Ground-state energy of soft matter in 6 dimensions with the harmonic contact repulsion max(0, 1 − r/1.5)²

Identical classical particles lie in 6 dimensions at mean density 1, with the pair energy v(r) = max(0, 1 − r/1.5)². They may coincide. Bound e₀, the infimum of the energy per particle e over all periodic configurations, with any cell and any number of particles in it.

Bounds are rounded outwards (lower ones down, upper ones up). Unless stated otherwise, gaps come from the printed bounds, and shares of the gap are rounded so that they add up.

Poisson summation gives, for any smooth and rapidly falling radial h,
e = [ĥ(0) − h(0)]/2 + ½ Σ n (v − h)(r) + ½ Σ m ĥ(k),
where n is the mean number of partners at distance r, m ≥ 0 is the Bragg intensity at |k| > 0 (1 for each reciprocal vector of a lattice), and transforms use exp(−2πik·x). The first term is Cohn and Kumar's bound if h ≤ v and ĥ ≥ 0. Numerically v̂(0) = 2.102, and v̂ dips to −0.0055 at k = 1.14, so h = v isn't allowed. The E₆* crystal has its first Bragg shell at 1.290, and putting that at the dip would take (1.290/1.14)⁶ = 2.1 particles per site.

The best trial crystal from a wider scan, and four of its rivals, with each pair on a site costing v(0) = 1. Both v and e use the unrounded r, and e covers all shells, with the tail bounded.
crystal | per site | first three r (n) on other sites | v(r) | e, at most
E₆ | 2 | 1.449 (144), 2.049 (540), 2.509 (1440) | 0.00118, 0, 0 | 0.585
D₆* | 1 | 1.122 (12), 1.375 (64), 1.587 (60) | 0.0633, 0.00697, 0 | 0.604
A₆* | 1 | 1.089 (14), 1.406 (42), 1.54 (70) | 0.0751, 0.00396, 0 | 0.610
D₆⁺ | 1 | 1.225 (32), 1.414 (60), 1.871 (192) | 0.0337, 0.00327, 0 | 0.637
E₆* | 2 | 1.42 (108), 1.74 (144), 2.246 (864) | 0.00282, 0, 0 | 0.653
Thick alternating slabs of two crystals do better: E₆ with 2 per site (volume 0.98 per particle, e ≤ 0.6016) and D₆* with 1 per site (volume 1.13 per particle, e ≤ 0.4688). The lever rule gives them 13/15 and 2/15 of the particles, so e₀ ≤ 0.584.

A certificate of degree 3. With x = 0.8πr² and y = πk²/0.8, the transform takes x, x², x³ times e⁻ˣ to 3 − y, 12 − 8y + y², 60 − 60y + 15y² − y³ times 0.8^(−3) e⁻ʸ. So
h = (0.756 + 0.0771x + 0.0754x² − 0.0208x³) e⁻ˣ has
ĥ = 0.8^(−3) (0.6441 + 0.5677y − 0.2366y² + 0.0208y³) e⁻ʸ.
Interval arithmetic proves h ≤ v and ĥ ≥ 0. It's nearly tight at r = 0.47 (v = 0.4715, h = 0.4698), r = 1.46 (v = 0.0007111, h = 0.0006359) and k = 1.26 (ĥ = 0.00011). With ĥ(0) = 1.2580 it gives e₀ ≥ 0.25.

Higher degrees, verified in the same way, with the best of five widths. Gaps are relative to the correlation energy, 0.467, by which the upper bound undercuts the 1.051 of uncorrelated particles. The shells (uncertified) are the first with a weight over 0.001 in the relaxed optimum, the cheapest n, m ≥ 0 that obey Poisson's formula to that degree. No configuration need have them.
degree | x/πr² | r (n) | k (m) | lower bound | gap | seconds (for that width)
3 | 0.8 | 0.472 (0.86), 1.46 (175) | 1.261 (95) | 0.263 | 69% | 0.04
7 | 0.8 | 0.45 (1.22), 1.455 (155), 2.18 (1098) | 1.185 (69.2), 1.873 (533) | 0.368 | 46% | 0.07
15 | 1.2 | 0.408 (1.21), 1.454 (152), 2.108 (698) | 1.175 (68.7), 1.79 (357) | 0.389 | 42% | 0.1
27 | 1.2 | 0.405 (1.2), 1.454 (151), 2.101 (662) | 1.175 (68.8), 1.787 (351) | 0.390 | 42% | 0.1
41 | 2 | 0.405 (1.2), 1.454 (151), 2.101 (661) | 1.175 (68.8), 1.787 (351) | 0.390 | 42% | 0.2
So 0.390 ≤ e₀ ≤ 0.584.

The gap, from unrounded values, shell by shell in the best trial state (within a slab, m is multiplied by its density):
crystal, per site | shell | n or m | share of gap
E₆, 2 | r = 0 | 1 | 47.7%
E₆, 2 | r = 1.444 | 144 | 0.8%
E₆, 2 | k = 1.131 | 55.1 | 6.2%
E₆, 2 | k = 1.385 | 73.5 | 29.0%
D₆*, 1 | r = 1.146 | 12 | 5.3%
D₆*, 1 | r = 1.403 | 64 | 1.3%
D₆*, 1 | k = 1.235 | 53.1 | 0.9%
D₆*, 1 | k = 1.746 | 223 | 0.1%
The density difference between the slabs, which is intensity near k = 0, supplies 1.0%. Farther shells supply 7.7%.

The last h also proves e₀ ≥ 0.784ρ − 0.394 at every density ρ. If no two particles are closer than r₀, h ≤ v is only needed beyond it, and degree 41 gives no gain for r₀ = 0.3, e ≥ 0.394 for r₀ = 0.5 and e ≥ 0.416 for r₀ = 0.7. That isn't enough to prove that particles must cluster.